Closing an energy window from both sides: 7 electrons in 6 orbitals of HC≡C···H···NH₂ with H1 1.28 Å from C2 and 1.24 Å from N

The reacting complex HC≡C···H···NH₂, with H1 1.28 Å from C2 and 1.24 Å from N, in a straight line. Bond lengths in Å: N–H7 1.01. We keep 7 electrons in 6 localized ROHF/cc-pVDZ orbitals of the doublet, and freeze the other 16. Filled in the mean field: 1 = σ(N–H7), 2 = σ(H1–C2), 3 = sp(N). Half filled: 4 = p(N). Empty: 5 = σ*(N–H7), 6 = σ*(C2–H1–N).

H = Σ h_pq E_pq + ½ Σ (pq|rs)(E_pq E_rs − δ_qr E_ps), where E_pq = a_p†a_q + b_p†b_q, and a and b annihilate up and down electrons. Our bounds are for this finite model, defined by these rounded integrals, with h_pq = h_qp, (pq|rs) = (qp|rs) = (rs|pq) and all others zero. Repulsion integrals under 15 were replaced by their mean field. All energies are in millihartree.
h11 = −3693, h22 = −2822, h33 = −3687, h44 = −3291, h55 = −2589, h66 = −2299, h12 = −30, h13 = −236, h14 = 37, h15 = −490, h23 = −193, h24 = 344, h26 = 217, h34 = 87, h35 = −33, h36 = −241, h45 = 2, h46 = 227, h56 = −22
(11|11) = 778, (11|22) = 271, (11|33) = 508, (11|44) = 538, (11|55) = 677, (11|66) = 353, (22|22) = 618, (22|33) = 354, (22|44) = 347, (22|55) = 257, (22|66) = 591, (33|33) = 758, (33|44) = 586, (33|55) = 487, (33|66) = 478, (44|44) = 607, (44|55) = 493, (44|66) = 434, (55|55) = 656, (55|66) = 334, (66|66) = 665
(13|13) = 27, (14|14) = 43, (15|15) = 166, (23|23) = 20, (24|24) = 60, (26|26) = 126, (34|34) = 76, (35|35) = 35, (36|36) = 61, (45|45) = 23, (46|46) = 54
(11|13) = 31, (11|15) = 51, (11|24) = −86, (11|26) = −27, (11|35) = 42, (11|36) = 70, (11|46) = −88, (22|14) = −19, (22|15) = 34, (22|24) = 71, (22|34) = −54, (22|36) = −57, (22|46) = 66, (33|13) = 21, (33|15) = 139, (33|23) = 31, (33|24) = −91, (33|26) = −59, (33|35) = −25, (33|36) = 110, (33|46) = −70, (44|13) = 22, (44|15) = 130, (44|23) = 16, (44|24) = −86, (44|26) = −24, (44|36) = 69, (44|46) = −83, (55|13) = 15, (55|24) = −76, (55|26) = −24, (55|35) = 30, (55|36) = 69, (55|46) = −78, (66|14) = −22, (66|15) = 69, (66|23) = 38, (66|24) = 16, (66|26) = −73, (66|34) = −65, (66|36) = −34, (66|46) = 32
(13|15) = 18, (13|35) = 23, (14|34) = 30, (14|45) = 26, (15|24) = −29, (15|36) = 35, (15|46) = −34, (23|24) = −16, (23|26) = −37, (23|34) = −25, (24|26) = 42, (24|36) = −33, (24|46) = 45, (26|46) = 15, (34|45) = 17, (36|46) = −41

We want a narrow window on the energy E of the lowest doublet. Is the lower bound or the trial state more at fault? The variational 2-RDM (two-electron reduced density matrix) lower bound, or bootstrap, is a semidefinite program. Its unknowns are the one- and two-body moments (expectation values), and it minimizes ⟨H⟩ under conditions that the true state meets. The moments that it finds, the minimizer, need not be those of any state. They can be taken real, and averaged over spin rotations. For an open shell, averaging over rotations makes the program smaller but the bound weaker. We start with the sum rules ⟨N⟩ = 7, ⟨E_pq N⟩ = 7⟨E_pq⟩ and ⟨S²⟩ = ¾, and with ⟨O†O⟩ ≥ 0 for every O that removes two electrons (the P condition), adds two (Q) or moves one (G). At each step we try further conditions, going on to larger ones, up to a limit, if none gains much. We shortlist them by their results, and from that list keep the cheapest that gains at least three quarters as much as the best. We then try some larger trial states, and take the smallest that would gain more than that condition did. As if full CI were out of reach, we allow at most 178 coefficients.

For orbital 1, say, α1 = a1†a1, β1 = b1†b1, α1′ = 1 − α1, n1 = E11, m1 = 2 − n1, q1 = n1 − 1, S1 is its spin, and z1, s1 and d1 project on zero, single and double occupation. A configuration lists the number of electrons in each orbital. The upper bound comes from a cheap configuration-interaction (CI) trial state, here CI in the configurations 222100, 022120, 202102 and 212101, at −14365.943. Its main configurations, with their weights rounded down, are 222100 98.4%, 022120 0.76%, 202102 0.39%, 212101 0.36%. We start from the minimizer's likeliest configuration, and add others, now and later, in order of their gains in perturbation theory. Numbers are computed in floating point unless they are called proved. Proved bounds are rounded outwards. Unproved energies and gains can be off by 1 in their last digit, as we round them so that they add up. Working uses the printed numbers, an expectation value given without working uses the unrounded moments, and a 0 may be a small number rounded.

Step 1. P, Q and G give −14387.333, which leaves a gap of 21.390. We show a few of the moments, rounded, in units of 10⁻⁴. We mostly pick ones that differ a lot from the trial state's, or that a test below depends on.
moment | meaning | trial state | minimizer
d6 | σ*(C2–H1–N) doubly occupied | 40 | 89
q4 | excess electrons in p(N) | 0 | 256
s4 | p(N) singly occupied | 10000 | 9740
S2·S6 | spin correlation of σ(H1–C2) and σ*(C2–H1–N) | 9 | 16
S4·S6 | spin correlation of p(N) and σ*(C2–H1–N) | −20 | −52
E51 | an electron from σ(N–H7) to σ*(N–H7) | 0 | −185
E63² | a pair from sp(N) to σ*(C2–H1–N) | 0 | −813
Against the trial state, the minimizer changes the terms of H that move no electrons by +28.50. Among the others, it saves most on moving an electron from σ(N–H7) to σ*(N–H7) (−5.08), then a pair from sp(N) to σ*(C2–H1–N) (−4.96), then two electrons from σ(N–H7) and sp(N) to σ*(N–H7) and σ*(C2–H1–N) (−4.70).

Erdahl's T1 condition is ⟨O†O + OO†⟩ ≥ 0 for any sum O of products of three annihilators. The three-body terms cancel. T2 is like T1, but for products of a creator followed by two annihilators. The negative eigenvalues of the whole T1 matrix, over spin orbitals, add up to −853 in those units, with most weight on products of the orbitals 145 (13%), 246 (11%), 236 (11%) and 126 (9%). Those of T2 add up to −3624, led by 6†46 (6%), 6†26 (5%), 5†45 (5%) and 5†15 (4%).

To find the numbered tests, we scan thousands of simple inequalities at the minimizer, and pick a few that it breaks, favouring short ones with a large estimated gain.

(1) W = S4·S6 − 3 S2·S6 vanishes unless σ*(C2–H1–N) has an unpaired electron. If only orbital 4 has one too, W ≥ −¾, and if only 2 has, W ≥ −¾. If both have, W is −½ in the quartet and ½ ± ½√13 in the doublets. So, rounding down, W ≥ −(11/8) s6.
⟨(11/8) s6 + S4·S6 − 3 S2·S6⟩ = (11/8)(35) + (−52) − 3(16) ≈ −52, which is impossible. The trial state gives 2.9.

(2) The spin of σ(H1–C2) can couple to σ*(C2–H1–N) only while that holds one electron, and S2·S6 is −¾ in a singlet and ¼ in a triplet. So S2·S6 ≤ ¼ s6.
⟨¼ s6 − S2·S6⟩ = ¼(35) − 16 = −7.25, which is impossible. The trial state gives 0.2.

Three sets in braces give the orbitals for each of O's three factors. Doublet or quartet limits O to that spin. We can ask that a few orbitals have a positive reduced density matrix, with only the electron numbers and spins that the other orbitals can complete. Its higher moments are new unknowns, shared with any other condition on those orbitals.
A condition's cost is its number of Lagrange multipliers: one for an equation or inequality, and r(r + 1)/2 for each spin block with r rows, which makes 2034 for P, Q and G. Its least eigenvalue is that of its matrix at the current minimizer, in the moments' units, with a row for each distinct product of operators. Its gain is the rise in the bound when we add it and solve again. A density matrix has a row for each allowed state. Higher moments are chosen to make the least eigenvalue as large as possible, even where kept conditions share them.
To search for good orbitals for a type of condition, we estimate the gains of many choices, solve with up to three of the most promising, and list the best. Other candidates may just take the orbitals of a numbered test. In all we solve with 7 conditions, and list 6.
condition | cost | least eigenvalue | gain
density matrix of {2,6} | 15 | −5.2 | 0.269
quartet T2 on {2,3,6}†{3,6}{4,6} | 45 | −35 | 0.828
density matrix of {2,4,6} | 104 | −2.2 | 1.030
(1) for every choice of orbitals | 120 | – | 0.271
doublet T2 on {1,3,5}†{4}{1,3,5} | 171 | −67 | 1.267
quartet T1 | 210 | −27 | 1.027
We keep the density matrix of {2,4,6}, and the gap falls to 20.360.

We can also lower the upper bound. The trial state has 5 coefficients, one for each spin-adapted configuration, and we try some with more.
trial state | coefficients | fall in energy
the same CI with 121111, 122110, 211201, 202201, 220102, 122011, 112210 and 221002 added | 21 | 9.466
CI with a fixed number of electrons in each group of orbitals (2 in {1,5}, 2 in {2,6}, 3 in {3,4}) | 34 | 3.414
CISD (up to two electrons moved from 222100) | 87 | 12.357
multireference CISD (up to two electrons moved from 222100 or 022120) | 130 | 12.883
We move to the same CI with 121111, 122110, 211201, 202201, 220102, 122011, 112210 and 221002 added, at −14375.409, and the gap falls to 10.894.

Step 2.
moment | meaning | trial state | minimizer
q4 | excess electrons in p(N) | 19 | 224
s4 | p(N) singly occupied | 9968 | 9770
n5n6 | electrons in σ*(N–H7) times electrons in σ*(C2–H1–N) | 11 | 165
S1·S4 | spin correlation of σ(N–H7) and p(N) | −6 | 10
E51² | a pair from σ(N–H7) to σ*(N–H7) | −1698 | −1883

The negative eigenvalues of T1 add up to −737, led by 145 (15%), 236 (10%), 125 (9%) and 126 (8%). Those of T2 add up to −3243, led by 5†45 (6%), 5†15 (5%), 6†15 (4%) and 1†14 (4%).

(3) Let T = S1 + S5, the spin of σ(N–H7) and σ*(N–H7), and R = S − T. They must couple to spin ½, so T·S = ½(S² + T² − R²) is 0 if T² = 0, and otherwise has these ranges: T² = ¾, −¼ to ¾; T² = 2, −½ to 1. So T² − T·S ≥ 0.
⟨T·R⟩ = ⟨S1·S2 + S1·S3 + S1·S4 + S1·S6 + S2·S5 + S3·S5 + S4·S5 + S5·S6⟩ = 8 + 1 + 10 + 9 + 7 + 2 + (−1) + (−3) = 33
With T·S = T² + T·R, ⟨T² − T·S⟩ = ⟨−T·R⟩ = −33, which is impossible. The trial state gives 17.4. Mixing in 33/50.4 ≈ 65% of the trial state would repair it, so alone it can close at most that much of the gap.

(4) An odd number of electrons in σ(N–H7), σ*(N–H7) and σ*(C2–H1–N) leaves a net spin. With Y = m1 − n5 + n6 − 1 and T = S1 + S5 − S6, Y + 2Tz is odd, so its square is at least 1, and averaging over rotations gives 3Y² + 4T² ≥ 3.
⟨Y²⟩ = ⟨1 − m1 + 3 n5 − n6 + 2 z1 + 2 d5 + 2 d6 − 2 m1n5 + 2 m1n6 − 2 n5n6⟩ = 10000 − 236 + 3(253) − 213 + 2(98) + 2(119) + 2(72) − 2(438) + 2(78) − 2(165) = 9838
⟨T²⟩ = ⟨¾ s1 + ¾ s5 + ¾ s6 + 2 S1·S5 − 2 S1·S6 − 2 S5·S6⟩ = ¾(40) + ¾(15) + ¾(70) + 2(−12) − 2(9) − 2(−3) ≈ 58
⟨3Y² + 4T² − 3⟩ = 3(9838) + 4(58) − 30000 = −254, which is impossible. The trial state gives 139. So alone it can close at most 254/393 ≈ 65% of the gap.

Braces limit O to some orbitals.
We solve with 10 conditions, and list 7.
condition | cost | least eigenvalue | gain
(3) alone | 1 | – | 0.275
(4) alone | 1 | – | 0.110
(3) for every choice of orbitals | 15 | – | 0.278
T1 on {1,4,5} | 37 | −43 | 0.560
T2 on {1,3,5}†{4}{1,5} | 99 | −63 | 1.391
doublet T2 on {1,3,5}†{4}{1,3,5} | 171 | −67 | 1.059
quartet T1 | 210 | −21 | 0.655
We keep T2 on {1,3,5}†{4}{1,5}, and the gap falls to 9.503.

trial state | coefficients | fall in energy
the same CI with 212200 and 220120 added | 23 | 1.367
CISD (up to two electrons moved from 222100) | 87 | 2.891
multireference CISD (up to two electrons moved from 222100 or 022120) | 130 | 3.417
multireference CISD (up to two electrons moved from 222100, 022120 or 202102) | 168 | 3.691
We move to CISD (up to two electrons moved from 222100), at −14378.300, and the gap falls to 6.612.

Step 3.
moment | meaning | trial state | minimizer
q4 | excess electrons in p(N) | 102 | 235
s4 | p(N) singly occupied | 9883 | 9756
m3n6 | holes in sp(N) times electrons in σ*(C2–H1–N) | 52 | 148
S2·S5 | spin correlation of σ(H1–C2) and σ*(N–H7) | 0 | 25
E62² | a pair from σ(H1–C2) to σ*(C2–H1–N) | −1260 | −1421
Against the trial state, the minimizer changes the terms of H that move no electrons by +12.37. Among the others, it saves most on moving a pair from σ(H1–C2) to σ*(C2–H1–N) (−2.03), then a pair from sp(N) to σ*(C2–H1–N) (−1.67), then a pair from σ(N–H7) to σ*(N–H7) (−1.53).

The negative eigenvalues of T1 add up to −743, led by 236 (12%), 246 (11%), 125 (9%) and 126 (8%). Those of T2 add up to −3276, led by 6†46 (4%), 6†26 (3%), 5†26 (3%) and 2†24 (3%).

(5) An odd number of electrons in σ(H1–C2), sp(N), p(N) and σ*(C2–H1–N) leaves a net spin. With Y = m2 + m3 − q4 − n6 and T = S2 + S3 + S4 + S6, Y + 2Tz is odd, so 3Y² + 4T² ≥ 3.
⟨Y²⟩ = ⟨1 + m2 + m3 + n6 + 2 z2 + 2 z3 − s4 + 2 d6 + 2 m2m3 − 2 m2q4 − 2 m2n6 − 2 m3q4 − 2 m3n6 + 2 q4n6⟩ = 10000 + 285 + 191 + 212 + 2(74) + 2(30) − 9756 + 2(70) + 2(97) − 2(126) − 2(330) − 2(138) − 2(148) + 2(35) = 60
⟨T²⟩ = ⟨¾ s2 + ¾ s3 + ¾ s4 + ¾ s6 + 2 S2·S3 + 2 S2·S4 + 2 S2·S6 + 2 S3·S4 + 2 S3·S6 + 2 S4·S6⟩ = ¾(138) + ¾(131) + ¾(9756) + ¾(71) + 2(1) + 2(−29) + 2(12) + 2(−8) + 2(−32) + 2(−31) = 7398
⟨3Y² + 4T² − 3⟩ = 3(60) + 4(7398) − 30000 = −228, which is impossible. The trial state gives 55. So alone it can close at most 228/283 ≈ 81% of the gap.

(6) While σ(H1–C2) holds one electron, the other orbitals have spin 0 or 1, to make ½ in all. Then S2·S = ½(S² + S2² − (S − S2)²) is ¾ or −¼. So S2·S ≤ ¾ s2.
⟨S2·S⟩ = ⟨¾ s2 + S1·S2 + S2·S3 + S2·S4 + S2·S5 + S2·S6⟩ = ¾(138) + 11 + 1 + (−29) + 25 + 12 = 123.5
⟨¾ s2 − S2·S⟩ = ¾(138) − 123.5 = −20, which is impossible. The trial state gives 7.9. So alone it can close at most 20/27.9 ≈ 72% of the gap.

We solve with 11 conditions, and list 8.
condition | cost | least eigenvalue | gain
(6) alone | 1 | – | 0.093
(5) alone | 1 | – | 0.160
(6) for every choice of orbitals | 6 | – | 0.093
quartet T2 on {2,4,6}†{2,4,6}{3,4,6} | 171 | −23 | 0.960
doublet T2 on {1,3,5}†{4}{1,3,5} | 171 | −3.6 | 0.101
quartet T1 | 210 | −27 | 0.846
T2 on {2,3,4,6}†{6}{2,3,4} | 378 | −26 | 1.072
T1 on {2,3,4,5,6} | 875 | −24 | 2.010
The last addition has cut the gain of doublet T2 on {1,3,5}†{4}{1,3,5} from 1.059 to 0.101. We keep T1 on {2,3,4,5,6}, and the gap falls to 4.602.

trial state | coefficients | fall in energy
the same CI with 002122, 012121 and 201202 added | 91 | 0.354
the same CI with 002122, 012121, 201202, 011221, 012220, 021220, 102112 and 210202 added | 98 | 0.646
multireference CISD (up to two electrons moved from 222100 or 022120) | 130 | 0.526
CISDT (up to three electrons moved from 222100) | 172 | 0.570
The condition gained more, so the trial state stays.

Step 4.
moment | meaning | trial state | minimizer
s4 | p(N) singly occupied | 9883 | 9803
m1n5 | holes in σ(N–H7) times electrons in σ*(N–H7) | 337 | 391
m2n5 | holes in σ(H1–C2) times electrons in σ*(N–H7) | 6 | 107
n5n6 | electrons in σ*(N–H7) times electrons in σ*(C2–H1–N) | 11 | 131
E62² | a pair from σ(H1–C2) to σ*(C2–H1–N) | −1260 | −1405

The negative eigenvalues of T1 add up to −337, led by 125 (12%), 145 (10%), 126 (8%) and 135 (6%). Those of T2 add up to −1749, led by 6†15 (4%), 4†15 (4%), 5†45 (3%) and 6†46 (3%).

(7) This tests the spins and occupations of σ(N–H7), σ(H1–C2) and σ*(N–H7) with the T1 operators u = a1b2a5, v = a1a2b5 and w = b1a2a5, writing (u,v) for ⟨u†v + vu†⟩.
(u,u) = ⟨α1β2α5 + α1′β2′α5′⟩ = ⟨½ n5 + ¼ m1m2 − ¼ m1n5 − ¼ m2n5 − ⅓ S1·S2 + ⅓ S1·S5 − ⅓ S2·S5⟩ = ½(237) + ¼(78) − ¼(391) − ¼(107) − ⅓(12) + ⅓(−15) − ⅓(14) ≈ −0.2, which is already impossible
(v,v) = ⟨α1α2β5 + α1′α2′β5′⟩ = ⟨½ n5 + ¼ m1m2 − ¼ m1n5 − ¼ m2n5 + ⅓ S1·S2 − ⅓ S1·S5 − ⅓ S2·S5⟩ = ½(237) + ¼(78) − ¼(391) − ¼(107) + ⅓(12) − ⅓(−15) − ⅓(14) ≈ 17.8
(w,w) = ⟨β1α2α5 + β1′α2′α5′⟩ = ⟨½ n5 + ¼ m1m2 − ¼ m1n5 − ¼ m2n5 − ⅓ S1·S2 − ⅓ S1·S5 + ⅓ S2·S5⟩ = ½(237) + ¼(78) − ¼(391) − ¼(107) − ⅓(12) − ⅓(−15) + ⅓(14) ≈ 19.2
(u,v) = ⟨−a2†b5†b2a5⟩ = ⟨⅔ S2·S5⟩ = ⅔(14) ≈ 9.3
(u,w) = ⟨−a1†b2†b1a2⟩ = ⟨⅔ S1·S2⟩ = ⅔(12) = 8
(v,w) = ⟨−a1†b5†b1a5⟩ = ⟨⅔ S1·S5⟩ = ⅔(−15) = −10
For O = 2u − v − w, (O,O) = 4(−0.2) + 17.8 + 19.2 − 4(9.3) − 4(8) + 2(−10) = −53, which is impossible. The trial state gives 63.

T2′ extends T2 by letting each of its two squares add its own single annihilators, on any of the same orbitals, to O.
We solve with 18 conditions, and list 9. From a long list like this one we also drop some at random, but never the best of all.
condition | cost | least eigenvalue | gain
(7) with any coefficients | 6 | −9.7 | 0.027
(7) for every choice of orbitals | 60 | – | 0.025
quartet T1 | 210 | −4.5 | 0.034
T1 on {1,3,4,5} | 220 | −11 | 0.482
T2 on {2,3,4,6}†{6}{2,3,4} | 378 | −4.8 | 0.074
doublet T2 on {2,3,4,5,6}†{1,3,5}{1,3,5} | 1035 | −19 | 0.253
all of T1 | 2695 | −24 | 1.218
T2 on {1,3,5,6}†{1,3,4}{4,5,6} | 2874 | −19 | 0.335
T2′ on {1,3,4,5} | 2928 | −18 | 0.822
We keep all of T1, and the gap falls to 3.384.

trial state | coefficients | fall in energy
the same CI with 002122, 012121, 201202, 011221, 012220, 021220, 102112 and 210202 added | 98 | 0.646
multireference CISD (up to two electrons moved from 222100 or 022120) | 130 | 0.526
multireference CISD (up to two electrons moved from 222100, 022120 or 212200) | 149 | 0.732
CISDT (up to three electrons moved from 222100) | 172 | 0.570
The condition gained more, so the trial state stays.

We stop here, at our limit of four steps.

These four additions cost 3773. Leaving out each addition in turn would lose 0.061, 0.248, 0.000 and 1.218. So T1 on {2,3,4,5,6} could now be dropped. For comparison, with the last trial state, P, Q and G would leave 3.679 with all of T1 at a cost of 2695, or 1.030 with all of T2′ at a cost of 30201.

For the member of the multiplet with Sz = S, which S₊ annihilates, instead of the average over rotations, P, Q and G alone would cost 5772 and leave an energy gap of 3.420.

For the conditions that we kept, the Lagrange multipliers write H as a constant plus terms with nonnegative expectation values (a sum-of-squares certificate, too long to print). Rounding them and the trial state, checking in exact arithmetic and rounding the result outwards proves −14381.684 ≤ E ≤ −14378.300.
Evaluating the certificate in the trial state shows where the remaining gap is, rounded so as to add up: 0.045 in P, 0.381 in Q, 1.315 in G, 0.086 in the density matrix of {2,4,6}, 0.160 in T2 on {1,3,5}†{4}{1,5} and 1.397 in all of T1. The other condition has under 0.001. Full CI, which is affordable here, gives −14379.166, so 0.866 of the gap is the trial state's own error.